NH⁶⁺ at a bond length of 0.35: a two-sided bound from Temple's inequality, with a James–Coolidge function

Electrons 1 and 2 move around two fixed nuclei on the z axis: A, of charge 7, at z = −0.175, and B, of charge 1, at z = 0.175. Electron 1's distances from them are a₁ and b₁, electron 2's are a₂ and b₂, u is the distance between the electrons, and ∇ acts on the coordinates of both. E is the ground-state energy. In atomic units, without the constant Coulomb energy between A and B,
  H = −∇²/2 + V, with V = −7/a₁ − 7/a₂ − 1/b₁ − 1/b₂ + 1/u.
The task is to bound E from both sides, without a basis set. Proved bounds are rounded outwards at each step, starting from unrounded values, and the window comes from the printed bounds.

Use the prolate spheroidal coordinates λ₁ = (a₁ + b₁)/0.35 and μ₁ = (a₁ − b₁)/0.35, let p₁ = λ₁² − μ₁², and likewise for electron 2, so that V = 1/u − 320λ₁/(7p₁) − 320λ₂/(7p₂) + 240μ₁/(7p₁) + 240μ₂/(7p₂). The ground state is unique and positive, so it is a function of λ₁, μ₁, λ₂, μ₂ and u that is symmetric in 1 and 2. With Δ = ∇²,
  |∇λ₁|² = 1600(λ₁² − 1)/(49p₁), |∇μ₁|² = 1600(1 − μ₁²)/(49p₁), |∇u|² = 2, Δλ₁ = 3200λ₁/(49p₁), Δμ₁ = −3200μ₁/(49p₁), Δu = 4/u,
  ∇λ₁·∇u = (λ₁(p₁ − λ₂² − μ₂² + 1600u²/49) + 2λ₂μ₁μ₂)/(2up₁),
  ∇μ₁·∇u = −(μ₁(−p₁ − λ₂² − μ₂² + 1600u²/49) + 2λ₁λ₂μ₂)/(2up₁),
and likewise with 1 and 2 exchanged. The other products of gradients are 0.

Let E₁ be the next level among states of this form. On these states (H − E)(H − E₁) ≥ 0, as no level lies between. For a trial state with mean ⟨H⟩ < E₁ and variance σ² = ⟨H²⟩ − ⟨H⟩², that gives
  ⟨H⟩ − σ²/(E₁ − ⟨H⟩) ≤ E ≤ ⟨H⟩ (Temple's inequality).
E₁ may be replaced by a proved lower bound that is still above ⟨H⟩, but not by a variational estimate, which is too high. So first bound E₁ from below.

Leaving out the repulsion can only lower each level, and leaves sums of two orbital energies. The two orbitals have opposite angular momenta about the axis, and a larger angular momentum costs more. The lowest such state of this form is 1σ², and every other is at least as high as 1σ2σ or 1π².

To bound the orbital energies from below, let T = (k² − ∇²)/2 for one electron, and let −U be its attraction to the nuclei. By the Birman–Schwinger principle, it has as many levels below −k²/2 as kT⁻¹U has eigenvalues above k. For one nucleus of charge Z, that operator's eigenvalues are Z/n, and its eigenfunctions are the Sturmians of shell n, which are hydrogen-like orbitals that all have the exponent k. Keep the shells n ≤ N on each nucleus, and raise its other eigenvalues to Z/(N + 1). The result is the constant 8/(N + 1) plus an operator of finite rank, whose eigenvalues come from the Sturmians' overlaps, such as (1 + kR) exp(−kR) for two 1s Sturmians a distance R apart. Solving for k, separately for each parity in x and y, gives these lower bounds:
  orbital | N = 1 | N = 2 | N = 3
  1σ | −28.43 | −27.71 | −27.53
  2σ | −9.39 | −8.63 | −8.54
  1π | −8.01 | −7.75 | −7.72
Those for N = 3 were verified in interval arithmetic. They give −36.07 for 1σ2σ and −15.44 for 1π², which proves E₁ ≥ −36.07.

Now take ψ = P exp(−S), with P a polynomial and S = α(λ₁ + λ₂) + β(μ₁ + μ₂). Then
  Hψ = (WP + ∇S·∇P − ΔP/2) exp(−S), with W = V + ΔS/2 − |∇S|²/2.
If every term of P has a factor 1 + u/2 or u², the pole 1/u cancels. The variance is the mean square of Hψ/ψ − ⟨H⟩, the deviation of the local energy. The tables of regions show where that is large, but do not steer the search. Each round screens the unused terms in a fixed list of 46, with rough integrals and exponents. It shortlists the three that look best and, at random, up to three that look poorer, optimizes these more accurately, and keeps whichever gives the least σ². From round 4 on, it also keeps the runner-up, not counting near-ties, if that cuts σ² by a further 12% or so. For each state that is kept, P is optimized again after S is rounded. These rounds are only computed, and the last state is then treated rigorously.

Start with S = 1.26(λ₁ + λ₂) + 1.18(μ₁ + μ₂) and P = 1 + u/2.
Then ⟨H⟩ ≈ −50.36 and σ² ≈ 4.0. Temple's correction is about 4.0/14 ≈ 0.29.

Round 1. Of five regions, which may overlap, these have the largest shares of the variance:
  region | probability | share of σ² | mean deviation there
  u < 0.2 | 23% | 24% | −0.7
  an electron within 0.05 of a nucleus | 6% | 24% | −0.8
  μ₁μ₂ > 0.4 | 36% | 30% | 0.1
With the parameters that minimize σ² for each shortlisted term:
  term | its coefficient | ⟨H⟩ | σ²
  (1 + u/2)(λ₁μ₂² + λ₂μ₁²) | 0.022 | −50.39 | 2.55
  (1 + u/2)(μ₁³ + μ₂³) | −0.015 | −50.37 | 3.63
  u²(λ₁λ₂μ₁ + λ₁λ₂μ₂) | 0.022 | −50.36 | 3.70
  u³(λ₁μ₁ + λ₂μ₂) | 0.071 | −50.36 | 3.73
  u²(μ₁ + μ₂) | 0.21 | −50.37 | 2.96
  u² | −0.28 | −50.36 | 3.06
Keep (1 + u/2)(λ₁μ₂² + λ₂μ₁²). Rounded, S = 1.27(λ₁ + λ₂) + 1.12(μ₁ + μ₂) and P = (1 + u/2)(1 + 0.02(λ₁μ₂² + λ₂μ₁²)).
Then ⟨H⟩ ≈ −50.39 and σ² ≈ 2.6. Temple's correction is about 2.6/14 ≈ 0.19.

Round 2. Of five regions, which may overlap, these have the largest shares of the variance:
  region | probability | share of σ² | mean deviation there
  u < 0.2 | 22% | 34% | −1.0
  an electron within 0.05 of a nucleus | 6% | 24% | −0.6
  μ₁μ₂ > 0.4 | 35% | 39% | −0.3
With the parameters that minimize σ² for each shortlisted term:
  term | its coefficient | ⟨H⟩ | σ²
  u²(μ₁ + μ₂) | 0.24 | −50.40 | 1.35
  λ₁λ₂u² | −0.017 | −50.39 | 2.43
  u²(μ₁³ + μ₂³) | 0.20 | −50.40 | 1.48
  u²(μ₁² + μ₂²) | −0.23 | −50.40 | 1.58
Keep u²(μ₁ + μ₂). Rounded, S = 1.26(λ₁ + λ₂) + 1.13(μ₁ + μ₂) and P = (1 + u/2)(1 + 0.02(λ₁μ₂² + λ₂μ₁²)) + 0.24u²(μ₁ + μ₂).
Then ⟨H⟩ ≈ −50.40 and σ² ≈ 1.4. Temple's correction is about 1.4/14 ≈ 0.10.

Round 3. Of five regions, which may overlap, these have the largest shares of the variance:
  region | probability | share of σ² | mean deviation there
  u < 0.2 | 23% | 27% | −0.2
  an electron within 0.05 of a nucleus | 6% | 28% | −0.9
  μ₁μ₂ > 0.4 | 35% | 24% | within ±0.05
With the parameters that minimize σ² for each shortlisted term:
  term | its coefficient | ⟨H⟩ | σ²
  u³(μ₁³ + μ₂³) | 0.065 | −50.40 | 1.33
  u² | −0.14 | −50.40 | 1.24
  u²(λ₁²μ₂ + λ₂²μ₁) | −0.0076 | −50.40 | 1.29
  (1 + u/2)(μ₁² + μ₂²) | 0.027 | −50.40 | 1.20
One more, within 2% of the best, is left out of the table.
Keep (1 + u/2)(μ₁² + μ₂²). Rounded, S = 1.26(λ₁ + λ₂) + 1.11(μ₁ + μ₂) and P = (1 + u/2)(1 + 0.014(λ₁μ₂² + λ₂μ₁²) + 0.03(μ₁² + μ₂²)) + 0.2u²(μ₁ + μ₂).
Then ⟨H⟩ ≈ −50.40 and σ² ≈ 1.2. Temple's correction is about 1.2/14 ≈ 0.086.

Round 4. Of five regions, which may overlap, these have the largest shares of the variance:
  region | probability | share of σ² | mean deviation there
  u < 0.2 | 23% | 28% | −0.4
  an electron within 0.05 of a nucleus | 6% | 16% | −0.1
  μ₁μ₂ > 0.4 | 35% | 25% | within ±0.05
With the parameters that minimize σ² for each shortlisted term:
  term | its coefficient | ⟨H⟩ | σ²
  (1 + u/2)(λ₁²μ₂ + λ₂²μ₁) | −0.0092 | −50.403 | 0.796
  (1 + u/2)(λ₁μ₁ + λ₂μ₂) | no gain (meaning under about 1%)
  u² | −0.26 | −50.400 | 0.851
  (1 + u/2)(μ₁²μ₂ + μ₁μ₂²) | no gain
  u²(λ₁μ₂² + λ₂μ₁²) | no gain
One more, within 2% of the best, is left out of the table.
The table's best two together give σ² ≈ 0.680.
Keep (1 + u/2)(λ₁²μ₂ + λ₂²μ₁) and u². Rounded, S = 1.25(λ₁ + λ₂) + 1.08(μ₁ + μ₂) and P = (1 + u/2)(1 − 0.006(λ₁μ₂² + λ₂μ₁²) + 0.07(μ₁² + μ₂²) − 0.0064(λ₁²μ₂ + λ₂²μ₁)) + 0.2u²(μ₁ + μ₂) − 0.2u².
Then ⟨H⟩ ≈ −50.404 and σ² ≈ 0.70. Temple's correction is about 0.70/14 ≈ 0.050.

Round 5. Of five regions, which may overlap, these have the largest shares of the variance:
  region | probability | share of σ² | mean deviation there
  u < 0.2 | 23% | 32% | −0.1
  an electron within 0.05 of a nucleus | 6% | 19% | −0.6
  μ₁μ₂ > 0.4 | 36% | 33% | 0.1
With the parameters that minimize σ² for each shortlisted term:
  term | its coefficient | ⟨H⟩ | σ²
  u³(λ₁μ₁ + λ₂μ₂) | −0.070 | −50.405 | 0.555
  u²(μ₁² + μ₂²) | no gain
  u²(λ₁μ₁μ₂ + λ₂μ₁μ₂) | no gain
  u³ | 0.29 | −50.405 | 0.566
One more, within 2% of the best, is left out of the table.
Keep u³(λ₁μ₁ + λ₂μ₂). Rounded, S = 1.255(λ₁ + λ₂) + 1.083(μ₁ + μ₂) and P = (1 + u/2)(1 − 0.004(λ₁μ₂² + λ₂μ₁²) + 0.065(μ₁² + μ₂²) − 0.007(λ₁²μ₂ + λ₂²μ₁)) + 0.25u²(μ₁ + μ₂) − 0.2u² − 0.07u³(λ₁μ₁ + λ₂μ₂).
Then ⟨H⟩ ≈ −50.405 and σ² ≈ 0.56. Temple's correction is about 0.56/14 ≈ 0.040.

Round 6. With the parameters that minimize σ² for each shortlisted term:
  term | its coefficient | ⟨H⟩ | σ²
  u²(μ₁² + μ₂²) | no gain
  u³(μ₁ + μ₂) | no gain
  (1 + u/2)(μ₁²μ₂ + μ₁μ₂²) | no gain
  (1 + u/2)(λ₁² + λ₂²) | 0.0079 | −50.406 | 0.491
Two more, within 2% of the best, are left out of the table.
Keep (1 + u/2)(λ₁² + λ₂²). Rounded, S = 1.27(λ₁ + λ₂) + 1.08(μ₁ + μ₂) and P = (1 + u/2)(1 − 0.002(λ₁μ₂² + λ₂μ₁²) + 0.065(μ₁² + μ₂²) − 0.007(λ₁²μ₂ + λ₂²μ₁) + 0.007(λ₁² + λ₂²)) + 0.23u²(μ₁ + μ₂) − 0.26u² − 0.05u³(λ₁μ₁ + λ₂μ₂).
Then ⟨H⟩ ≈ −50.406 and σ² ≈ 0.50. Temple's correction is about 0.50/14 ≈ 0.036.

Round 7. Of five regions, which may overlap, these have the largest shares of the variance:
  region | probability | share of σ² | mean deviation there
  u < 0.2 | 23% | 34% | within ±0.05
  an electron within 0.05 of a nucleus | 6% | 18% | −0.3
  μ₁μ₂ > 0.4 | 36% | 37% | 0.2
With the parameters that minimize σ² for each shortlisted term:
  term | its coefficient | ⟨H⟩ | σ²
  u²(λ₁μ₂ + λ₂μ₁) | no gain
  (1 + u/2)(λ₁μ₂ + λ₂μ₁) | −0.027 | −50.407 | 0.435
  μ₁μ₂u³ | no gain
  u²(μ₁³ + μ₂³) | 0.069 | −50.406 | 0.440
  u³(μ₁ + μ₂) | −0.13 | −50.406 | 0.480
  (1 + u/2)(μ₁³ + μ₂³) | 0.011 | −50.406 | 0.424
Keep (1 + u/2)(μ₁³ + μ₂³). Rounded, S = 1.27(λ₁ + λ₂) + 1.09(μ₁ + μ₂) and P = (1 + u/2)(1 − 0.0006(λ₁μ₂² + λ₂μ₁²) + 0.07(μ₁² + μ₂²) − 0.006(λ₁²μ₂ + λ₂²μ₁) + 0.007(λ₁² + λ₂²) + 0.01(μ₁³ + μ₂³)) + 0.2u²(μ₁ + μ₂) − 0.3u² − 0.05u³(λ₁μ₁ + λ₂μ₂).
Then ⟨H⟩ ≈ −50.405 and σ² ≈ 0.44. Temple's correction is about 0.44/14 ≈ 0.031.

Round 8. With the parameters that minimize σ² for each shortlisted term:
  term | its coefficient | ⟨H⟩ | σ²
  (1 + u/2)(λ₁μ₁² + λ₂μ₂²) | −0.016 | −50.407 | 0.371
  u²(λ₁ + λ₂) | no gain
  (1 + u/2)(λ₁μ₁ + λ₂μ₂) | 0.022 | −50.409 | 0.347
  u⁴(μ₁ + μ₂) | no gain
  u³(μ₁² + μ₂²) | no gain
One more, within 2% of the best, is left out of the table.
Keep (1 + u/2)(λ₁μ₁ + λ₂μ₂). Rounded, S = 1.25(λ₁ + λ₂) + 1.11(μ₁ + μ₂) and P = (1 + u/2)(1 − 0.0008(λ₁μ₂² + λ₂μ₁²) + 0.08(μ₁² + μ₂²) − 0.004(λ₁²μ₂ + λ₂²μ₁) + 0.006(λ₁² + λ₂²) + 0.016(μ₁³ + μ₂³) + 0.024(λ₁μ₁ + λ₂μ₂)) + 0.14u²(μ₁ + μ₂) − 0.34u² − 0.05u³(λ₁μ₁ + λ₂μ₂).
Then ⟨H⟩ ≈ −50.408 and σ² ≈ 0.36. Temple's correction is about 0.36/14 ≈ 0.026.

Round 9. Of five regions, which may overlap, these have the largest shares of the variance:
  region | probability | share of σ² | mean deviation there
  u < 0.2 | 23% | 44% | within ±0.05
  an electron within 0.05 of a nucleus | 6% | 19% | 0.1
  μ₁μ₂ > 0.4 | 36% | 47% | 0.2
With the parameters that minimize σ² for each shortlisted term:
  term | its coefficient | ⟨H⟩ | σ²
  λ₁λ₂u² | no gain
  (1 + u/2)(λ₁²λ₂ + λ₁λ₂²) | −0.00096 | −50.409 | 0.312
  (1 + u/2)(λ₁μ₂ + λ₂μ₁) | −0.018 | −50.409 | 0.319
  u³(μ₁²μ₂ + μ₁μ₂²) | 0.057 | −50.409 | 0.339
  u²(μ₁²μ₂ + μ₁μ₂²) | 0.054 | −50.409 | 0.323
Keep (1 + u/2)(λ₁²λ₂ + λ₁λ₂²). Rounded, S = 1.25(λ₁ + λ₂) + 1.11(μ₁ + μ₂) and P = (1 + u/2)(1 − 0.002(λ₁μ₂² + λ₂μ₁²) + 0.08(μ₁² + μ₂²) − 0.004(λ₁²μ₂ + λ₂²μ₁) + 0.009(λ₁² + λ₂²) + 0.016(μ₁³ + μ₂³) + 0.02(λ₁μ₁ + λ₂μ₂) − 0.00095(λ₁²λ₂ + λ₁λ₂²)) + 0.16u²(μ₁ + μ₂) − 0.34u² − 0.06u³(λ₁μ₁ + λ₂μ₂).
Then ⟨H⟩ ≈ −50.408 and σ² ≈ 0.32. Temple's correction is about 0.32/14 ≈ 0.023.

Round 10. With the parameters that minimize σ² for each shortlisted term:
  term | its coefficient | ⟨H⟩ | σ²
  (1 + u/2)(λ₁μ₂ + λ₂μ₁) | −0.019 | −50.409 | 0.282
  (1 + u/2)(λ₁λ₂μ₁ + λ₁λ₂μ₂) | −0.0039 | −50.409 | 0.303
Two more, within 2% of the best, are left out of the table.
Keep (1 + u/2)(λ₁μ₂ + λ₂μ₁). Rounded, S = 1.26(λ₁ + λ₂) + 1.09(μ₁ + μ₂) and P = (1 + u/2)(1 − 0.002(λ₁μ₂² + λ₂μ₁²) + 0.08(μ₁² + μ₂²) − 0.0006(λ₁²μ₂ + λ₂²μ₁) + 0.01(λ₁² + λ₂²) + 0.015(μ₁³ + μ₂³) + 0.02(λ₁μ₁ + λ₂μ₂) − 0.001(λ₁²λ₂ + λ₁λ₂²) − 0.02(λ₁μ₂ + λ₂μ₁)) + 0.2u²(μ₁ + μ₂) − 0.3u² − 0.06u³(λ₁μ₁ + λ₂μ₂).
Then ⟨H⟩ ≈ −50.409 and σ² ≈ 0.29. Temple's correction is about 0.29/14 ≈ 0.021.

Round 11. Of five regions, which may overlap, these have the largest shares of the variance:
  region | probability | share of σ² | mean deviation there
  u < 0.2 | 23% | 48% | within ±0.05
  an electron within 0.05 of a nucleus | 6% | 20% | 0.1
  μ₁μ₂ > 0.4 | 36% | 44% | 0.2
With the parameters that minimize σ² for each shortlisted term:
  term | its coefficient | ⟨H⟩ | σ²
  (1 + u/2)(μ₁ + μ₂) | 0.11 | −50.410 | 0.272
  u³(μ₁ + μ₂) | −0.20 | −50.410 | 0.259
Two more, within 2% of the best, are left out of the table.
Keep u³(μ₁ + μ₂). Rounded, S = 1.26(λ₁ + λ₂) + 1.09(μ₁ + μ₂) and P = (1 + u/2)(1 − 0.0009(λ₁μ₂² + λ₂μ₁²) + 0.08(μ₁² + μ₂²) + 0.001(λ₁²μ₂ + λ₂²μ₁) + 0.011(λ₁² + λ₂²) + 0.015(μ₁³ + μ₂³) + 0.022(λ₁μ₁ + λ₂μ₂) − 0.001(λ₁²λ₂ + λ₁λ₂²) − 0.02(λ₁μ₂ + λ₂μ₁)) + 0.23u²(μ₁ + μ₂) − 0.34u² − 0.02u³(λ₁μ₁ + λ₂μ₂) − 0.2u³(μ₁ + μ₂).
Then ⟨H⟩ ≈ −50.410 and σ² ≈ 0.26. Temple's correction is about 0.26/14 ≈ 0.019.
One more round still finds a gain, but only 11 rounds were planned, so stop here.

For the last state kept, Neumann's expansion of 1/u reduces the integrals to one dimension, where they were enclosed in interval arithmetic. One term of (Hψ)² has a factor 1/u², which that expansion can't treat. It is the square of a vector's component along the line between the electrons, and where they are close it was bounded by the whole vector's square, which adds a little to the variance. The result is ⟨H⟩ ≈ −50.40970 and σ² ≤ 0.266. Temple's correction is at most 0.266/14.3 ≤ 0.0187, which proves −50.4284 ≤ E ≤ −50.4096, a window of 0.019.